Forces and potentials from energy bounds for ¹Σ⁺ and ³Σ⁺ in BHeH⁶⁺ (line with spacings R and 3R/2, R = 1 bohr)

Two electrons move in the continuum around fixed nuclei: H, He and B lie on a line in that order, with spacings R and 3R/2, where R = 1. In atomic units Ĥ = h₁ + h₂ + 1/r₁₂, with h = −∇²/2 − 1/r_H − 2/r_He − 5/r_B. Energies omit the nuclear repulsion, 2/1 + 10/1.5 + 5/2.5 ≈ 10.667. The point group is C∞v, of whose rotations about the z axis only multiples of 45° are used to sort the states. In each of the sectors ¹Σ⁺ (totally symmetric) and ³Σ⁺, the levels are E₀ ≤ E₁ ≤ …, with each multiplet counted once. What does an enclosure of E₀ prove about the exact state?

Bounds are rounded outwards (lower ones and ρ down, upper ones up), and the factor 2λ + 2c − s is rounded up. Relative widths come from the printed numbers.

Certified lower bounds on the levels of h include −14.245 (1σ), −6.405 (2σ), −4.509 (3σ) and −4.399 (4σ). Their sums bound the levels of Ĥ, as the repulsion is positive. Bazley's projection, 1/r₁₂ ≥ (Q r₁₂ Q)⁻¹ with Q spanned by the pairs of 38 orbitals, restores part of it:

sector | some low configurations without repulsion | Bazley's E₀ ≥ | Bazley's E₁ ≥
¹Σ⁺ | (1σ)² −28.490, 1σ 2σ −20.650, 1σ 3σ −18.754 | −25.808 | −19.852
³Σ⁺ | 1σ 2σ −20.650, 1σ 3σ −18.754, 1σ 4σ −18.644 | −19.887 | −17.917

A normalized ψ of K correlated Gaussians has λ = ⟨Ĥ⟩ and r = (Ĥ − λ)ψ. Even with half its kinetic energy, h is certified to stay above −30. So with T the electrons' kinetic energy and any s > 0, Ĥ + c ≥ (T + s)/2 for c = 60 + s/2. Given ρ ≤ E₁ and μ ≥ ⟨r|(Ĥ + c)⁻¹|r⟩, the weighted Temple inequality bounds λ − E₀ by ε = μ(ρ + c)/(ρ − λ). Where Bazley's bound on E₀ is closer, ε is the distance to that. The part χ of ψ orthogonal to the exact state lies above ρ and has ⟨χ|Ĥ − E₀|χ⟩ ≤ ε, so ‖χ‖² ≤ b = ε/(ρ − λ) and ⟨χ|T|χ⟩ ≤ τ = 2ε + (2λ + 2c − s)b. By hydrogen's inequality ⟨χ|1/r|χ⟩ ≤ ‖χ‖‖∇χ‖, its 1/r₁₂ is at most √(bτ), and its Σ1/r over both electrons twice that. For an operator A ≥ 0, √⟨A⟩ obeys the triangle inequality, so the exact mean lies between the two values (√⟨ψ|A|ψ⟩ ± √⟨χ|A|χ⟩)², once the larger is divided by 1 − b. Each step is rounded outwards, with μ covering the rounding of λ, and each ± has one more unit in its last digit for the rounding of the root before it.

¹Σ⁺ has ρ = −19.852, s = 20 and c = 70. Some smaller bases give:

K | λ | μ | ε | b | τ | √(T in ψ) ± √τ | exact T
16 | −25.5084 | 0.00381 | 0.0338 | 0.00598 | 0.481 | 4.689 ± 0.695 | [15, 30]
32 | −25.51005 | 0.000328 | 0.00291 | 0.000515 | 0.0414 | 4.689 ± 0.205 | [20.1, 24.0]
64 | −25.510192 | 2.07×10⁻⁵ | 0.000184 | 3.26×10⁻⁵ | 0.00262 | 4.6891 ± 0.0513 | [21.50, 22.48]

At K = 128 (12 s), λ = −25.5101999 and μ = 2.04×10⁻⁶. Rounding up, ε = 0.0000181, b = 0.0000181/5.6581999 = 3.20×10⁻⁶, τ = 2·0.0000181 + 68.98·3.20×10⁻⁶ = 0.000257 and √(bτ) = 2.87×10⁻⁵.

A | mean in ψ | its root ± √(bound in χ) | exact mean | relative width
T | 21.98804 | 4.6891 ± 0.0162 | [21.83, 22.14] | 1.4%
1/r₁₂ | 2.809612 | 1.67619 ± 0.00537 | [2.791, 2.828] | 1.3%
Σ1/r_H | 0.803813 | 0.89656 ± 0.00759 | [0.790, 0.818] | 3.5%
Σ1/r_He | 1.344690 | 1.15961 ± 0.00759 | [1.327, 1.363] | 2.7%
Σ1/r_B | 9.362931 | 3.05989 ± 0.00759 | [9.316, 9.410] | 1.0%

³Σ⁺ has ρ = −17.917, s = 20 and c = 70. Some smaller bases give:

K | λ | μ | ε | b | τ | √(T in ψ) ± √τ | exact T
32 | −19.870 | 0.00563 | 0.017 | 0.00871 | 0.734 | 3.884 ± 0.858 | [9, 23]
64 | −19.8732 | 0.000472 | 0.0126 | 0.00645 | 0.543 | 3.884 ± 0.738 | [9, 22]
128 | −19.873447 | 3.55×10⁻⁵ | 0.000946 | 0.000484 | 0.0408 | 3.884 ± 0.203 | [13.5, 16.8]

At K = 256 (44 s), λ = −19.873460 and μ = 5.10×10⁻⁶. Rounding up, ε = 0.000136, b = 0.000136/1.956460 = 6.96×10⁻⁵, τ = 2·0.000136 + 80.26·6.96×10⁻⁵ = 0.00586 and √(bτ) = 0.000639.

A | mean in ψ | its root ± √(bound in χ) | exact mean | relative width
T | 15.08511 | 3.8840 ± 0.0767 | [14.4, 15.7] | 8.6%
1/r₁₂ | 0.73452 | 0.8570 ± 0.0254 | [0.691, 0.779] | 12%
Σ1/r_H | 1.31170 | 1.1453 ± 0.0359 | [1.23, 1.40] | 13%
Σ1/r_He | 2.75772 | 1.6606 ± 0.0359 | [2.63, 2.88] | 9.1%
Σ1/r_B | 5.77319 | 2.4027 ± 0.0359 | [5.60, 5.95] | 6.1%

The total energy E is E₀ ∈ [λ − ε, λ] plus the centres' own [10.6666, 10.6667]. The virial theorem gives the force on a uniform stretch, −R dE/dR = E + ⟨T⟩:

state | E | E + ⟨T⟩ | dE/dR | the frame tends to
¹Σ⁺ | [−14.8437, −14.8434] | [6.9863, 7.2966] | [−7.30, −6.98] | expand
³Σ⁺ | [−9.2070, −9.2067] | [5.1930, 6.4933] | [−6.5, −5.1] | expand

The exact means are ordered as follows.
T: ³Σ⁺ < ¹Σ⁺
1/r₁₂: ³Σ⁺ < ¹Σ⁺
Σ1/r_H: ¹Σ⁺ < ³Σ⁺
Σ1/r_He: ¹Σ⁺ < ³Σ⁺
Σ1/r_B: ³Σ⁺ < ¹Σ⁺